Interstitial ordering on the stretched diamond lattice, with V₁, V₂ and W

The infinite stretched diamond lattice has sites (0,0,0), (1,1,1), repeated with periods (2,2,0), (2,−2,0) and (2,0,2), with metric R² = x² + y² + 3z². Each site has an occupation n = 0 or 1, and H = Σ V nᵢnⱼ + Σ W nᵢnⱼnₖ, counting each pair once, with couplings labelled by symmetry class. The particles model guest atoms in the octahedral holes of an anatase framework, ignoring any lower symmetry of the host. W acts on every image of the triangle (0,0,0), (2,2,0), (1,1,1) (2 per site).

class | R² | example | pairs per site
1 | 5 | (0,0,0) to (1,1,1) | 2
2 | 8 | (0,0,0) to (2,2,0) | 2

Bound the least energy per site E₀ at each filling θ from 0 to 1, for (V₁, V₂, W) = (10, 6, −1), (6, 1, 2) and (4, 2, −1).

With spatial averages θ = ⟨n⟩, P = ⟨nᵢnⱼ⟩ and T = ⟨nᵢnⱼnₖ⟩, the energy per site is E = 2V₁P₁ + 2V₂P₂ + 2WT. An inequality that holds in every state of a small cluster can be averaged over all the cluster's symmetry images. That makes it a linear constraint on these moments in any configuration, periodic or not. Below, a, b, c, … are the values on a cluster's sites, in order, and brackets give the classes of their pairs. Coexisting domains of two structures attain the chord between their points (θ, E). Kanamori's method proves a chord to be E₀ by writing E minus the chord as a sum of nonnegative terms.

For (10, 6, −1), E = 20P₁ + 12P₂ − 2T. A search of periodic cells suggests these structures, with moments (θ, P₁, P₂, T):
I: the empty lattice; (0, 0, 0, 0); E = 0
II: particles only where y ≡ 0 mod 3 (6-site cell); (1/3, 0, 0, 0); E = 0
III: particles only where y ≡ 0, 1 mod 4 (4-site cell); (1/2, 1/4, 0, 0); E = 5
IV: vacancies only where y ≡ 0 mod 3 (6-site cell); (2/3, 1/3, 1/3, 0); E = 32/3
V: the full lattice; (1, 1, 1, 1); E = 30

On the triangle a (0,0,0), b (2,2,0), c (1,1,1) [ac, bc in class 1; abc in T], ⟨ac(1−b) + bc(1−a)⟩ = 2P₁ − 2T, so L₁ = P₁ − T ≥ 0.
Chord I–II is exact, as E = 2L₁ + 18P₁ + 12P₂ ≥ 0.
On the triangle a (0,0,0), b (2,2,0), c (1,1,1) [ac, bc in class 1; ab in 2; abc in T], L₂ = ⟨(1−a)(1−b)(1−c)⟩ = 1 − 3θ + 2P₁ + P₂ − T ≥ 0.
Chord II–III is exact, as E − (30θ − 10) = 10L₂ + 2P₂ + 8T ≥ 0.
On (0,0,0), (2,2,0) [in class 2], L₃ = ⟨(1−a)(1−b)⟩ = 1 − 2θ + P₂ ≥ 0.
Chord III–IV is exact, as E − (34θ − 12) = 10L₂ + 2L₃ + 8T ≥ 0.
On (0,0,0), (1,1,1) [in class 1], L₄ = ⟨(1−a)(1−b)⟩ = 1 − 2θ + P₁ ≥ 0.
Chord IV–V is exact, as E − (58θ − 28) = 2L₂ + 10L₃ + 16L₄ ≥ 0.

So at chemical potential μ the ground state has θ = 1/3 for 0 < μ < 30, θ = 1/2 for 30 < μ < 34 and θ = 2/3 for 34 < μ < 58. A linear program at fixed θ also bounds E₀, starting from the range that the one-site moment leaves each term alone (Fréchet's inequalities). The table gives its bound at the θ of II, III and IV as larger clusters are admitted, and the worst gap there, relative to the 94/27 by which II beats a random arrangement with the same θ, which has E = 94/27.

θ | 1/3 | 1/2 | 2/3 | gap
each term alone (Fréchet) | −2/3 | −1 | 28/3 | 172%
plus L on ≤ 3 sites | 0 | 5 | 32/3 | 0

For (6, 1, 2), E = 12P₁ + 2P₂ + 4T. The candidates are:
I: θ = 0, E = 0
II: θ = 1/3, E = 0
VI: particles only where x ≡ 1 mod 2 (2-site cell); (1/2, 0, 1/2, 0); E = 1
IV: θ = 2/3, E = 14/3
V: θ = 1, E = 18

Chord I–II is exact, as E = 12P₁ + 2P₂ + 4T ≥ 0.
Chord II–VI is exact, as E − (6θ − 2) = 2L₂ + 8P₁ + 6T ≥ 0.
Chord VI–IV is exact, as E − (22θ − 10) = 2L₂ + 8L₄ + 6T ≥ 0.
On the sites of L₁, L₅ = ⟨c(1−a)(1−b)⟩ = θ − 2P₁ + T ≥ 0.
Chord IV–V is exact, as E − (40θ − 22) = 2L₃ + 20L₄ + 4L₅ ≥ 0.
So θ = 1/3 for 0 < μ < 6, θ = 1/2 for 6 < μ < 22 and θ = 2/3 for 22 < μ < 40. At θ = 1/2 the linear program's bound, with Fréchet's inequalities always kept, drops from 1 to 0 without L₂. No other single L matters there.

For (4, 2, −1), E = 8P₁ + 4P₂ − 2T. The candidates are:
I: θ = 0, E = 0
II: θ = 1/3, E = 0
IV: θ = 2/3, E = 4
V: θ = 1, E = 10

Chord I–II is exact, as E = 2L₁ + 6P₁ + 4P₂ ≥ 0.
Chord II–IV is exact, as E − (12θ − 4) = 4L₂ + 2T ≥ 0.
Chord IV–V is exact, as E − (18θ − 8) = 2L₂ + 2L₃ + 4L₄ ≥ 0.
So θ = 1/3 for 0 < μ < 12 and θ = 2/3 for 12 < μ < 18.

The searches whose results were kept took 0.4 s.